Closing an energy window from both sides: 10 electrons in 7 orbitals of carbamic acid with its C–O3 bond stretched to 1.40 Å

Carbamic acid (CH₃NO₂, SMILES NC(=O)O, with its heavy atoms numbered from the left), with its C–O3 bond stretched from 1.20 to 1.40 Å. It lies in the xy plane. Bond lengths in Å: N–C 1.35. We keep 10 electrons in 7 localized RHF/cc-pVDZ orbitals, and freeze the other 22. Filled in the mean field: 1 = s(O3), 2 = σ(C–O3), 3 = pz(N), 4 = p(O3), 5 = πz(C–O3). Empty: 6 = πz*(N–C–O3), 7 = σ*(C–O3).

H = Σ h_pq E_pq + ½ Σ (pq|rs)(E_pq E_rs − δ_qr E_ps), where E_pq = a_p†a_q + b_p†b_q, and a and b annihilate up and down electrons. Our bounds are for this finite model, defined by these rounded integrals, with h_pq = h_qp, (pq|rs) = (qp|rs) = (rs|pq) and all others zero. Repulsion integrals under 8 were replaced by their mean field. All energies are in millihartree.
h11 = −5727, h22 = −5649, h33 = −3044, h44 = −5264, h55 = −5103, h66 = −3628, h77 = −4593, h12 = −434, h14 = 16, h17 = 149, h24 = 23, h27 = 775, h35 = 9, h36 = 313, h56 = −636
(11|11) = 850, (11|22) = 538, (11|33) = 207, (11|44) = 708, (11|55) = 653, (11|66) = 366, (11|77) = 569, (22|22) = 798, (22|33) = 292, (22|44) = 599, (22|55) = 594, (22|66) = 496, (22|77) = 716, (33|33) = 598, (33|44) = 229, (33|55) = 243, (33|66) = 384, (33|77) = 296, (44|44) = 725, (44|55) = 616, (44|66) = 380, (44|77) = 589, (55|55) = 642, (55|66) = 414, (55|77) = 579, (66|66) = 519, (66|77) = 496, (77|77) = 696
(12|12) = 26, (14|14) = 120, (15|15) = 102, (16|16) = 28, (17|17) = 57, (24|24) = 49, (25|25) = 57, (26|26) = 26, (27|27) = 187, (36|36) = 69, (45|45) = 31, (47|47) = 30, (56|56) = 94, (57|57) = 30, (67|67) = 36
(11|17) = 61, (11|27) = −171, (11|35) = −24, (11|36) = −44, (11|56) = 168, (22|12) = 44, (22|17) = −81, (22|27) = −48, (22|35) = 8, (22|36) = −71, (22|56) = 34, (33|14) = −8, (33|17) = −25, (33|24) = −13, (33|27) = 48, (33|36) = 92, (33|56) = −52, (44|12) = 40, (44|17) = −16, (44|27) = −156, (44|35) = −16, (44|36) = −45, (44|56) = 128, (55|12) = 36, (55|17) = −23, (55|27) = −121, (55|35) = −13, (55|36) = −53, (55|56) = 120, (66|17) = −44, (66|27) = 61, (66|35) = 19, (66|36) = −52, (66|56) = −46, (77|12) = 28, (77|17) = −58, (77|27) = −57, (77|36) = −69, (77|56) = 43
(12|17) = −29, (12|27) = −34, (12|56) = 15, (13|15) = −10, (14|24) = 43, (14|47) = −24, (15|16) = 51, (15|25) = 40, (15|57) = −20, (15|67) = −14, (16|25) = 23, (16|67) = −13, (17|27) = −10, (17|36) = 8, (17|56) = 17, (24|47) = −27, (25|26) = −10, (25|37) = 9, (25|57) = −17, (25|67) = −35, (26|57) = −20, (26|67) = 21, (27|35) = 22, (27|36) = −14, (27|56) = −104, (35|36) = −14, (35|56) = −20, (37|67) = −10, (45|46) = 12

We want a narrow window on the energy E of the lowest singlet. Is the lower bound or the trial state more at fault? The variational 2-RDM (two-electron reduced density matrix) lower bound, or bootstrap, is a semidefinite program. Its unknowns are the one- and two-body moments (expectation values), and it minimizes ⟨H⟩ under conditions that the true state meets. The moments that it finds, the minimizer, need not be those of any state. They can be taken real, and averaged over spin rotations and the changes of orbitals' signs that leave H unchanged. We start with the sum rules ⟨N⟩ = 10, ⟨E_pq N⟩ = 10⟨E_pq⟩ and ⟨S²⟩ = 0, and with ⟨O†O⟩ ≥ 0 for every O that removes two electrons (the P condition), adds two (Q) or moves one (G). At each step we try further conditions, going on to larger ones, up to a limit, if none gains much. We shortlist them by their results, and from that list keep the cheapest that gains at least two thirds as much as the best. We then try some larger trial states, and take the smallest that would gain more than that condition did. As if full CI were out of reach, we allow at most 166 coefficients.

For orbital 1, say, α1 = a1†a1, β1 = b1†b1, α1′ = 1 − α1, n1 = E11, m1 = 2 − n1, S1 is its spin, and z1 and s1 project on zero and single occupation. A configuration lists the number of electrons in each orbital. The upper bound comes from a cheap configuration-interaction (CI) trial state, here CI in the configurations 2222200, 2122111, 2022202, 2222020, 2202220, 0222202 and 2222002, at −28061.657. Its main configurations, with their weights rounded down, are 2222200 97.4%, 2122111 0.99%, 2022202 0.62%, 2222020 0.50%, 2202220 0.30%, 2222002 0.04%. We start from the minimizer's likeliest configuration, and add others, now and later, in order of their gains in perturbation theory. Numbers are computed in floating point unless they are called proved. Proved bounds are rounded outwards. Unproved energies and gains can be off by 1 in their last digit, as we round them so that they add up. Working uses the printed numbers, an expectation value given without working uses the unrounded moments, and a 0 may be a small number rounded.

Step 1. P, Q and G give −28075.467, which leaves a gap of 13.810. We show a few of the moments, rounded, in units of 10⁻⁵. We mostly pick ones that differ a lot from the trial state's, or that a test below depends on.
moment | meaning | trial state | minimizer
m5 | holes in πz(C–O3) | 2112 | 5339
n6 | electrons in πz*(N–C–O3) | 2617 | 6013
z4 | p(O3) empty | 0 | 58
S2·S4 | spin correlation of σ(C–O3) and p(O3) | 0 | 13
S4·S6 | spin correlation of p(O3) and πz*(N–C–O3) | 0 | −19
E72 | an electron from σ(C–O3) to σ*(C–O3) | 0 | −4359
E72E65 | electrons from σ(C–O3) to σ*(C–O3) and from πz(C–O3) to πz*(N–C–O3) | 18696 | 23098
Against the trial state, the minimizer changes the terms of H that move no electrons by +31.79. Among the others, it saves most on moving two electrons from σ(C–O3) and πz(C–O3) to πz*(N–C–O3) and σ*(C–O3) (−9.43), then an electron from σ(C–O3) to σ*(C–O3) (−8.37), then an electron from πz(C–O3) to πz*(N–C–O3) (−7.81).

Erdahl's T1 condition is ⟨O†O + OO†⟩ ≥ 0 for any sum O of products of three annihilators. The three-body terms cancel. T2 is like T1, but for products of a creator followed by two annihilators. The negative eigenvalues of the whole T1 matrix, over spin orbitals, add up to −1463 in those units, with most weight on products of the orbitals 277 (14%), 566 (14%), 567 (11%) and 266 (8%). Those of T2 add up to −14768, led by 5†27 (4%), 5†26 (4%), 6†27 (4%) and 6†57 (3%).

To find the numbered tests, we scan thousands of simple inequalities at the minimizer, and pick a few that it breaks, favouring short ones with a large estimated gain.

(1) The spin of σ(C–O3) can couple to p(O3) only while that holds one electron, and S2·S4 is −¾ in a singlet and ¼ in a triplet. So S2·S4 ≤ ¼ s4.
⟨¼ s4 − S2·S4⟩ = ¼(3) − 13 = −12.25, which is impossible. The trial state gives 0.

(2) X = β4′ + α6 − α4′ takes integer values, so X(X − 1) ≥ 0.
⟨½X(X − 1)⟩ = ⟨α4′ − α4′β4′ − α4′α6 + β4′α6⟩ = 59 − 58 − 28 + 16 = −11, which is impossible. The trial state gives 0.

T2′ extends T2 by letting each of its two squares add its own single annihilators, on any of the same orbitals, to O. Braces limit O to some orbitals. Three sets in braces give the orbitals for each of O's three factors. We can ask that a few orbitals have a positive reduced density matrix, with only the electron numbers and spins that the other orbitals can complete. Its higher moments are new unknowns, shared with any other condition on those orbitals.
A condition's cost is its number of Lagrange multipliers: one for an equation or inequality, and r(r + 1)/2 for each spin block with r rows, which makes 3724 for P, Q and G. Its least eigenvalue is that of its matrix at the current minimizer, in the moments' units, with a row for each distinct product of operators. Its gain is the rise in the bound when we add it and solve again. A density matrix has a row for each allowed state. Higher moments are chosen to make the least eigenvalue as large as possible, even where kept conditions share them.
To search for good orbitals for a type of condition, we estimate the gains of many choices, solve with up to three of the most promising, and list the best. Other candidates may just take the orbitals of a numbered test. In all we solve with 11 conditions, and list 6.
condition | cost | least eigenvalue | gain
density matrix of {4,6} | 15 | −2.7 | 0.024
(1) for every choice of orbitals | 42 | – | 0.035
T2′ on {5,6}†{2}{7} | 81 | −12 | 0.002
T2′ on {4,6} | 81 | −11 | 0.024
density matrix of {2,5,7} | 91 | −8.7 | 0.334
T1 on {5,7}{2,5,6}{2,6,7} | 181 | −42 | 0.031
We keep the density matrix of {2,5,7}, and the gap falls to 13.476.

We can also lower the upper bound. The trial state has 8 coefficients, one for each spin-adapted configuration, and we try some with more.
trial state | coefficients | fall in energy
CI with a fixed number of electrons in each group of orbitals (2 in {1}, 2 in {2,7}, 2 in {3}, 2 in {4}, 2 in {5,6}) | 10 | 0.526
the same CI with 2222110, 1222111, 1122202, 2122021, 2022022, 2220202, 2022220 and 2112211 added | 18 | 9.750
CISD (up to two electrons moved from 2222200) | 66 | 9.202
multireference CISD (up to two electrons moved from 2222200 or 2122111) | 146 | 11.285
We move to CI with a fixed number of electrons in each group of orbitals (2 in {1}, 2 in {2,7}, 2 in {3}, 2 in {4}, 2 in {5,6}), at −28062.183, and the gap falls to 12.950.

Step 2.
moment | meaning | trial state | minimizer
m3 | holes in pz(N) | 0 | 664
z4 | p(O3) empty | 0 | 52
m3n6 | holes in pz(N) times electrons in πz*(N–C–O3) | 0 | 1295
S4·S6 | spin correlation of p(O3) and πz*(N–C–O3) | 0 | −10
E63² | a pair from pz(N) to πz*(N–C–O3) | 0 | −10779
With K = n6 + n7 electrons excited, ⟨K(K − 1)⟩/⟨K⟩ would be 1 for double excitations alone. It is 0.89 in the trial state and 1.02 in the minimizer, whose excitations come in larger bunches.

The negative eigenvalues of T1 add up to −1272, led by 566 (14%), 567 (12%), 277 (10%) and 266 (9%). Those of T2 add up to −12046, led by 2†56 (4%), 5†26 (4%), 6†57 (4%) and 6†27 (4%).

(3) The spin of p(O3) can't pair fully with pz(N) and πz*(N–C–O3) at once. They have spin j ≤ 1, and its product with a spin ½ is at least −(j + 1)/2. So S4·(S3 + S6) ≥ −s4.
⟨s4 + S3·S4 + S4·S6⟩ = 0 + 1 + (−10) = −9, which is impossible. The trial state gives 0.

We solve with 6 conditions, and list 4.
condition | cost | least eigenvalue | gain
(3) alone | 1 | – | 0.007
(1) for every choice of orbitals | 42 | – | 0.007
density matrix of {2,5,6,7} | 507 | −10 | 0.685
T2′ on {2,5,7}†{2,7}{5,6} | 606 | −55 | 0.101
We keep the density matrix of {2,5,6,7}, and the gap falls to 12.265.

trial state | coefficients | fall in energy
the same CI with 2202220, 1222111, 0222202, 1122202, 2222002, 2220202, 1222201 and 2022220 added | 19 | 9.469
CISD (up to two electrons moved from 2222200) | 66 | 8.676
CI with at most two singly occupied orbitals | 126 | −12.018
multireference CISD (up to two electrons moved from 2222200 or 2122111) | 146 | 10.759
We move to the same CI with 2202220, 1222111, 0222202, 1122202, 2222002, 2220202, 1222201 and 2022220 added, at −28071.652, and the gap falls to 2.796.

Step 3. The unit is now 10⁻⁴.
moment | meaning | trial state | minimizer
m5 | holes in πz(C–O3) | 476 | 509
n6 | electrons in πz*(N–C–O3) | 524 | 583
n7 | electrons in σ*(C–O3) | 340 | 369
E21 | an electron from s(O3) to σ(C–O3) | 80 | 100
E72E65 | electrons from σ(C–O3) to σ*(C–O3) and from πz(C–O3) to πz*(N–C–O3) | 2212 | 2282
Against the trial state, the minimizer changes the terms of H that move no electrons by +6.64. Among the others, it saves most on moving two electrons from σ(C–O3) and πz(C–O3) to πz*(N–C–O3) and σ*(C–O3) (−1.44), then an electron from s(O3) to σ(C–O3) (−1.21), then two electrons from σ(C–O3) and pz(N) to πz*(N–C–O3) and σ*(C–O3) (−1.01).

The negative eigenvalues of T1 add up to −30, led by 567 (12%), 277 (11%), 267 (10%) and 577 (10%). Those of T2 add up to −536, led by 5†26 (3%), 5†56 (3%), 2†27 (2%) and 2†17 (2%).

We solve with 18 conditions, and list 8.
condition | cost | least eigenvalue | gain
T1 on {1,2,3,4} | 220 | 9696 | 0.000
T2′ on {1,2}†{1,7}{2,7} | 231 | −0.67 | 0.032
T2′ on {2,5,7}†{2,7}{5,6} | 606 | 2.1 | 0.000
T2′ on {1,2,6} | 606 | −1.3 | 0.055
T1 on {3,5,7}{2,3,6,7}{2,5,6,7} | 796 | −1.3 | 0.004
T1 on {1,2,4,5,7} | 875 | −1.2 | 0.015
density matrices of {1,2,3,7} and {1,2,6,7} | 1014 | −0.22 | 0.468
T2′ on {1,2,6}†{1,6}{2,5,6,7} | 1771 | −1.5 | 0.101
We keep the density matrices of {1,2,3,7} and {1,2,6,7}, and the gap falls to 2.328.

trial state | coefficients | fall in energy
CI with no singly occupied orbital (DOCI) | 21 | −25.342
the same CI with 1222021, 0222220, 2112211, 1212211, 1122022, 2212120, 2002222 and 2112121 added | 30 | 1.103
multireference CISD (up to two electrons moved from 2222200 or 2122111) | 146 | 1.290
CISDT (up to three electrons moved from 2222200) | 146 | 0.760
We move to the same CI with 1222021, 0222220, 2112211, 1212211, 1122022, 2212120, 2002222 and 2112121 added, at −28072.755, and the gap falls to 1.225.

Step 4.
moment | meaning | trial state | minimizer
n6 | electrons in πz*(N–C–O3) | 549 | 572
m3n7 | holes in pz(N) times electrons in σ*(C–O3) | 4 | 23
S3·S4 | spin correlation of pz(N) and p(O3) | 0 | 2
S4·S6 | spin correlation of p(O3) and πz*(N–C–O3) | 0 | −3
E72E65 | electrons from σ(C–O3) to σ*(C–O3) and from πz(C–O3) to πz*(N–C–O3) | 2220 | 2263

The negative eigenvalues of T1 add up to −45, led by 366 (13%), 277 (13%), 566 (13%) and 567 (9%). Those of T2 add up to −512, led by 3†46 (3%), 3†37 (3%), 5†26 (3%) and 3†47 (3%).

(4) W = S4·S6 − 2 S3·S4 vanishes unless p(O3) has an unpaired electron. If only orbital 6 has one too, W ≥ −¾, and if only 3 has, W ≥ −½. If both have, W is −¼ in the quartet and ¼ ± ½√7 in the doublets. So, rounding down, W ≥ −(9/8) s4.
⟨(9/8) s4 + S4·S6 − 2 S3·S4⟩ = (9/8)(2) + (−3) − 2(2) = −4.75, which is impossible. The trial state gives 0.

Doublet or quartet limits O to that spin.
We solve with 20 conditions, and list 9. From a long list like this one we also drop some at random, but never the best of all.
condition | cost | least eigenvalue | gain
(4) for every choice of orbitals | 210 | – | 0.048
density matrix of {3,4,5,6} | 507 | −0.23 | 0.159
T1 on {3,6,7}{2,3,5,7}{2,5,6,7} | 796 | −4.4 | 0.026
T1 on {1,3,5,6,7} | 875 | −4.0 | 0.029
T2′ on {1,2,6}†{1,6}{2,5,6,7} | 1771 | −0.10 | 0.000
T1 on {1,2,3,5,6,7} | 2695 | −5.4 | 0.088
quartet T2 on {1,2,3,4,5,6,7}†{2,4,5,6,7}{3,4,5,6,7} | 5565 | −4.4 | 0.177
all of T1 | 6958 | −7.3 | 0.133
quartet T2 on {1,2,4,5,6,7}†{1,3,4,5,6,7}{2,3,4,5,6,7} | 8001 | −4.5 | 0.218
The last addition has cut the gain of T2′ on {1,2,6}†{1,6}{2,5,6,7} from 0.101 to 0.000. We keep the density matrix of {3,4,5,6}, and the gap falls to 1.066.

trial state | coefficients | fall in energy
the same CI with 1122220, 0122221 and 0222112 added | 33 | 0.179
the same CI with 1122220, 0122221, 0222112, 1122112, 0222022, 2220220, 1202221 and 2220112 added | 39 | 0.246
multireference CISD (up to two electrons moved from 2222200 or 2122111) | 146 | 0.187
We move to the same CI with 1122220, 0122221 and 0222112 added, at −28072.934, and the gap falls to 0.887.

Step 5.
moment | meaning | trial state | minimizer
m3 | holes in pz(N) | 61 | 69
n6 | electrons in πz*(N–C–O3) | 552 | 566
n7 | electrons in σ*(C–O3) | 349 | 364
E72² | a pair from σ(C–O3) to σ*(C–O3) | −1617 | −1643
E72E65 | electrons from σ(C–O3) to σ*(C–O3) and from πz(C–O3) to πz*(N–C–O3) | 2227 | 2260
Against the trial state, the minimizer changes the terms of H that move no electrons by +2.32. Among the others, it saves most on moving two electrons from σ(C–O3) and πz(C–O3) to πz*(N–C–O3) and σ*(C–O3) (−0.63), then a pair from σ(C–O3) to σ*(C–O3) (−0.48), then two electrons from σ(C–O3) and pz(N) to πz*(N–C–O3) and σ*(C–O3) (−0.39).

The negative eigenvalues of T1 add up to −23, led by 277 (19%), 566 (16%), 567 (11%) and 577 (10%). Those of T2 add up to −252, led by 3†37 (4%), 2†56 (3%), 5†56 (3%) and 2†27 (2%).

We solve with 6 conditions, and list 4.
condition | cost | least eigenvalue | gain
T1 on {1,2,4,5,6,7} | 2695 | −1.7 | 0.025
all of T1 | 6958 | −3.7 | 0.062
quartet T2 on {1,2,4,5,6,7}†{1,3,4,5,6,7}{2,3,4,5,6,7} | 8001 | −2.1 | 0.083
T2′ on {1,2,3,5,6,7}†{2,6,7}{1,2,3,5,6,7} | 17853 | −8.0 | 0.472
We keep T2′ on {1,2,3,5,6,7}†{2,6,7}{1,2,3,5,6,7}, and the gap falls to 0.415.

trial state | coefficients | fall in energy
the same CI with 1122112, 2220220 and 0222022 added | 37 | 0.053
the same CI with 1122112, 2220220, 0222022, 1202221, 1102222, 2220112, 0202222 and 2220022 added | 42 | 0.082
multireference CISD (up to two electrons moved from 2222200 or 2122111) | 146 | 0.008
The condition gained more, so the trial state stays.

Step 6.
moment | meaning | trial state | minimizer
m3 | holes in pz(N) | 61 | 66
n7 | electrons in σ*(C–O3) | 349 | 356
n6n7 | electrons in πz*(N–C–O3) times electrons in σ*(C–O3) | 187 | 199
E21 | an electron from s(O3) to σ(C–O3) | 90 | 93
E72E63 | electrons from σ(C–O3) to σ*(C–O3) and from pz(N) to πz*(N–C–O3) | 233 | 316

The negative eigenvalues of T1 add up to −7, led by 277 (33%), 566 (18%), 267 (11%) and 366 (10%). Those of T2 add up to −45, led by 4†46 (6%), 4†24 (3%), 4†47 (3%) and 4†45 (3%).

We solve with 7 conditions, and list 4.
condition | cost | least eigenvalue | gain
T2′ on {2,3,4,6} | 2928 | −0.19 | 0.001
all of T1 | 6958 | −1.7 | 0.019
T2′ on {2,3,4,5}†{2,4,6}{2,3,5,6,7} | 7962 | −0.45 | 0.001
quartet T2 on {1,2,4,5,6,7}†{1,3,4,5,6,7}{2,3,4,5,6,7} | 8001 | −0.46 | 0.004
We keep all of T1, and the gap falls to 0.396.

trial state | coefficients | fall in energy
the same CI with 1122112, 2220220 and 0222022 added | 37 | 0.053
the same CI with 1122112, 2220220, 0222022, 1202221, 1102222, 2220112, 0202222 and 2220022 added | 42 | 0.082
multireference CISD (up to two electrons moved from 2222200 or 2122111) | 146 | 0.008
We move to the same CI with 1122112, 2220220 and 0222022 added, at −28072.987, and the gap falls to 0.343.

We stop here, as the conditions' gains have become small next to their total so far.

These six additions cost 26930. Leaving out each addition in turn would lose 0.000, 0.117, 0.065, 0.007, 0.429 and 0.019. So the density matrix of {2,5,7} could now be dropped. For comparison, with the last trial state, P, Q and G would leave 1.624 with all of T1 at a cost of 6958, or 0.247 with all of T2′ at a cost of 74781.

For the conditions that we kept, the Lagrange multipliers write H as a constant plus terms with nonnegative expectation values (a sum-of-squares certificate, too long to print). Rounding them and the trial state, checking in exact arithmetic and rounding the result outwards proves −28073.330 ≤ E ≤ −28072.986.
Evaluating the certificate in the trial state shows where the remaining gap is, rounded so as to add up: 0.028 in Q, 0.048 in G, 0.001 in the density matrix of {2,5,7}, 0.077 in the density matrix of {2,5,6,7}, 0.008 in the density matrices of {1,2,3,7} and {1,2,6,7}, 0.016 in the density matrix of {3,4,5,6}, 0.155 in T2′ on {1,2,3,5,6,7}†{2,6,7}{1,2,3,5,6,7} and 0.010 in all of T1. The other condition has under 0.001. Full CI, which is affordable here, gives −28073.060, so 0.073 of the gap is the trial state's own error.